Enclosing the natural occupation numbers of pterin

Pterin, C₆H₅N₅O, has the SMILES Nc1nc2nccnc2c(=O)[nH]1, whose order numbers its heavy atoms. It is held planar, with these (y, z) in Å: N1 (−0.97, −3.06), C2 (−0.46, −1.80), N3 (−1.27, −0.78), C4 (−0.70, 0.47), N5 (−1.55, 1.52), C6 (−1.00, 2.73), C7 (0.39, 2.94), N8 (1.24, 1.92), C9 (0.70, 0.69), C10 (1.62, −0.47), O11 (2.84, −0.46), N12 (0.92, −1.69), H on N1 (−1.98, −3.14), H on N1 (−0.40, −3.89). The other hydrogens lie on the outer bisectors, with C–H = 1.09 Å and N–H = 1.01 Å. Ĥ is the Coulomb Hamiltonian of 8 of its 14 valence π electrons (76 electrons in all are frozen) in 8 orbitals: π₄² π₅² π₆² π₇² of Hartree–Fock (RHF) in 6-31G, and the lowest 4 of the 5 virtual π combinations closest to the STO-3G space. Its rounded integrals define a finite-basis problem, not the continuum one. Energies are in mEh, with totals counted from E(RHF) = −576.974 Eh. The Fock levels are π₄ −465 (27% on N1), π₅ −443 (42% on N12), π₆ −423 (27% on C6), π₇ −329 (23% on N3), π₈ 123 (24% on N8), π₉ 152 (28% on C4), π₁₀ 239 (25% on C10) and π₁₁ 299. Percentages are uncertified weights of orbitals on atoms and, below, of vectors in excitations i → a of the RHF determinant (only the largest are listed).

ψ is the lowest of 1764 ¹A′ states (in Cs), and n₁ ≥ … ≥ n₈ are the eigenvalues of its spin-summed one-electron density matrix. Given sharp floors L under its energy and β under the next level, bound them from the energies E and occupations of trial states φ: Ritz vectors in the Hartree–Fock determinant's Krylov spaces. Bounds are rounded outwards. Widths are taken from the printed bounds; other table entries, intermediate steps and diagnostics use unrounded values.

As an exception, sums of occupations come from their rounded bounds. The margin (±) from Weyl's inequality is rounded up.

The second ¹A′ level (74% π₇ → π₈), rounded down, is β = 207. A verified Cholesky factorization of Ĥ − β plus a rank-one term proves that only ψ lies below it (this step needs the whole matrix, and is not timed below). A converged Temple bound gives L ≈ −55.061. By Eckart, the angle between φ and ψ has sin²θ ≤ (E − L)/(β − L). Half of any orbital's occupation is a probability, sin²α, and no measurement separates two states by more than their angle, so α moves by at most θ. By min–max this holds for each n_k.

Krylov 4 lies 0.38877 above L, so θ ≤ arcsin √(0.38877/262.061) ≈ 0.03853. Its n₅ = 0.0605 has α = 0.1748, so ψ's lies between 2 sin²(0.1748 − θ) and 2 sin²(0.1748 + θ), in [0.036, 0.090]. Its n₄ = 1.9419 has α = 1.3996, so ψ's lies between 2 sin²(1.3996 − θ) and 2 sin²(1.3996 + θ), in [1.913, 1.965]. Weyl's inequality with the trace distance gives only n₅ = 0.0605 ± 0.0771, which does not even prove it positive. The last column divides by the uncertified true n₅ = 0.0614.
φ | dimension | ms to find φ | E − L | θ ≤ | true θ (uncertified) | n₄ of φ | of ψ | n₅ of φ | of ψ | width/n₅
RHF | 1 | <0.1 | 55.1 | 0.477 | 0.27 | 2 | [1.579, 2] | 0 | [0, 0.421] | 6.9
Krylov 2 | 2 | 5 | 6.34 | 0.157 | 0.096 | 1.9606 | [1.828, 2] | 0.0395 | [0, 0.172] | 2.8
Krylov 4 | 4 | 12 | 0.389 | 0.0386 | 0.028 | 1.9419 | [1.913, 1.965] | 0.0605 | [0.036, 0.090] | 0.88
Krylov 6 | 6 | 18 | 0.0506 | 0.0140 | 0.011 | 1.9403 | [1.930, 1.950] | 0.0619 | [0.052, 0.072] | 0.33
Krylov 8 | 8 | 25 | 0.00626 | 0.00489 | 0.0035 | 1.9404 | [1.9370, 1.9437] | 0.0615 | [0.0582, 0.0650] | 0.11
Krylov 12 | 12 | 37 | 8.03×10⁻⁵ | 0.000554 | 0.00042 | 1.9406 | [1.94017, 1.94093] | 0.0614 | [0.06101, 0.06179] | 0.013

With Krylov 12's θ ≤ 0.000554:
occupation | φ's natural orbital | in φ | α | in ψ
n₁ | 59% π₅ | 1.98911 | 1.49693 | [1.98894, 1.98928]
n₂ | 37% π₅ | 1.97651 | 1.46221 | [1.97627, 1.97675]
n₃ | 61% π₆ | 1.94792 | 1.40872 | [1.94757, 1.94828]
n₄ | 42% π₇ | 1.94055 | 1.39753 | [1.94017, 1.94093]
n₅ | 76% π₈ | 0.06140 | 0.17612 | [0.06101, 0.06179]
n₆ | 71% π₉ | 0.04772 | 0.15509 | [0.04738, 0.04806]
n₇ | 85% π₁₀ | 0.02213 | 0.10539 | [0.02189, 0.02237]
n₈ | 82% π₁₁ | 0.01466 | 0.08571 | [0.01446, 0.01485]

The weak occupations, from n₅ on, add up to [0.1447, 0.1471], while 8 less the others gives [0.1447, 0.1471]. Between 0.02 and 1.98, a common rule for choosing active orbitals, lie n₂ to n₇, and provably no others. Lowering L by 0.1 would widen n₅ to [0.048, 0.076], by 1 to [0.026, 0.112] and by 10 to [0, 0.261].